Hydrogen in a spherical cavity with a screening cloud: Temple and Lehmann bounds

In atomic units, H = −½∇² − 1/r + 0.3 − 0.004r² acts in the 3D continuum region r < 5, with ψ = 0 at r = 5. The terms after the first two are the potential of a uniform cloud of charge −1 that fills the ball. Enclose E, the lowest level with ℓ = 1. Levels are counted within that sector.

Bounds, including intermediate ones, are rounded outwards (lower ones down, upper ones up). Gaps and percentages come from the printed numbers.

If E < ρ ≤ E₂, the second level, then (H − E)(H − ρ) ≥ 0. That gives Temple's E ≥ ⟨H⟩ − variance/(ρ − ⟨H⟩) whenever ⟨H⟩ < ρ. The terms 0.3 − 0.004r² are at least 0.2. Removing the wall at r = 5 lowers every level, to the Coulomb level n = 1 + 2 = 3, so E₂ ≥ −1²/(2·3²) + 0.2 ≥ 0.1444. A share 0.32 of the kinetic energy holds −1/r above its level n = 2, −0.125/0.32. The other 0.68 sees the empty cavity, whose second level exceeds 1.193, so E₂ ≥ 0.68·1.193 − 0.125/0.32 + 0.2 ≥ 0.6206. The tangent 1/r ≤ (27/32)/r² + 8/27 turns the empty cavity's Bessel order 3/2 into 3/4. That function's second positive zero exceeds 6.652, so E₂ ≥ 6.652²/50 − 8/27 + 0.2 ≥ 0.7886. Rounding down, take ρ = 0.78.

Put r = 5x and write the radial function as r f(x). On 0 < x < 1,
  Hf = [−x f″ − 4f′ − (10 − 15x + 5x³)f]/(50x).
The measure is x⁴ dx, and f needs f(1) = 0. The first three basis functions are
  f₁ = 1 − x,  Hf₁ = −(3/25)/x + 1/2 − (3/10)x − (1/10)x² + (1/10)x³
  f₂ = x − x²,  Hf₂ = −(2/25)/x + ½x − (3/10)x² − (1/10)x³ + (1/10)x⁴
  f₃ = x² − x³,  Hf₃ = −1/5 + (4/25)x + ½x² − (3/10)x³ − (1/10)x⁴ + (1/10)x⁵
i, j | ⟨fᵢ, fⱼ⟩ | ⟨fᵢ, Hfⱼ⟩ | ⟨Hfᵢ, Hfⱼ⟩
1, 1 | 1/105 | 197/63000 | 2939/1732500
1, 2 | 1/168 | 143/63000 | 4871/2772000
2, 2 | 1/252 | 164/86625 | 26761/12870000
1, 3 | 1/252 | 59/34650 | 87133/50050000
2, 3 | 1/360 | 431/277200 | 1997861/900900000
3, 3 | 1/495 | 491/360360 | 10237/4095000

Alone, f₁ has ⟨H⟩ = 197/600 ≈ 0.328 and variance 0.07032. Subtracting 0.07032/0.452 ≈ 0.156 gives E ≥ 0.172.
The 2×2 secular equation 4125ε² − 5968ε + 1341 = 0 has roots 0.27819 and 1.1686 (rounded up), so E ≤ 0.27819. Lehmann's vector, which maximizes the Temple bound, is near
  f = 3f₁ − 2f₂ = 3 − 5x + 2x²,
  Hf = −(1/5)/x + 3/2 − (19/10)x + (3/10)x² + ½x³ − (1/5)x⁴,
with ⟨H⟩ = 235/836 ≈ 0.28110 and variance 0.003820. Subtracting 0.003820/0.4989 ≈ 0.00766 gives E ≥ 0.27344.
The 3×3 secular equation ε³ − 3.93007ε² + 3.62306ε − 0.722123 ≈ 0 has roots 0.27631, 0.97601 and 2.6778 (rounded up), so E ≤ 0.27631. Lehmann's vector is near
  f = 18f₁ − 21f₂ + 7f₃ = 18 − 39x + 28x² − 7x³,
  Hf = −(12/25)/x + 38/5 − (739/50)x + 8x² + (9/5)x³ − (14/5)x⁴ + (7/10)x⁵,
with ⟨H⟩ ≈ 0.2763351 and variance 3.090e-4. Subtracting 3.090e-4/0.5037 ≈ 0.0006135 gives E ≥ 0.275721.

More polynomials close the gap, which is given relative to Δ = E₂ − E ≈ 0.697:
functions | Ritz upper | Temple with Ritz's vector | Lehmann lower | gap/Δ | seconds
1 | 0.33 | 0.17 | 0.17 | 0.23 | 0.002
2 | 0.2782 | 0.2672 | 0.2735 | 0.0067 | 0.003
3 | 0.27631 | 0.27543 | 0.27579 | 7.5e-4 | 0.003
4 | 0.276234 | 0.276202 | 0.276217 | 2.4e-5 | 0.005
6 | 0.2762321212 | 0.2762321186 | 0.2762321196 | 2.3e-9 | 0.009

The lower bound that each floor gives, with three functions (the last is min Hψ/ψ for a polynomial with one node):
floor | ρ | Lehmann
free atom | 0.1444 | no bound
shared kinetic energy | 0.6206 | 0.275538
inverse-square tangent | 0.7886 | 0.275806
local energy | 0.972 | 0.276018
At ρ = 0.78, raising the lower bound from 0.27579 to 0.2762321196 closes 85% of the 3-function gap.

The sector's lowest level of H + gr² is concave in g, with slope ⟨r²⟩. Local-energy bounds put it above 0.284158 at g = 0.001, above 0.268247 at g = −0.001 and below 0.276233 at g = 0. The two chords give 7.925 ≤ ⟨r²⟩ ≤ 7.986.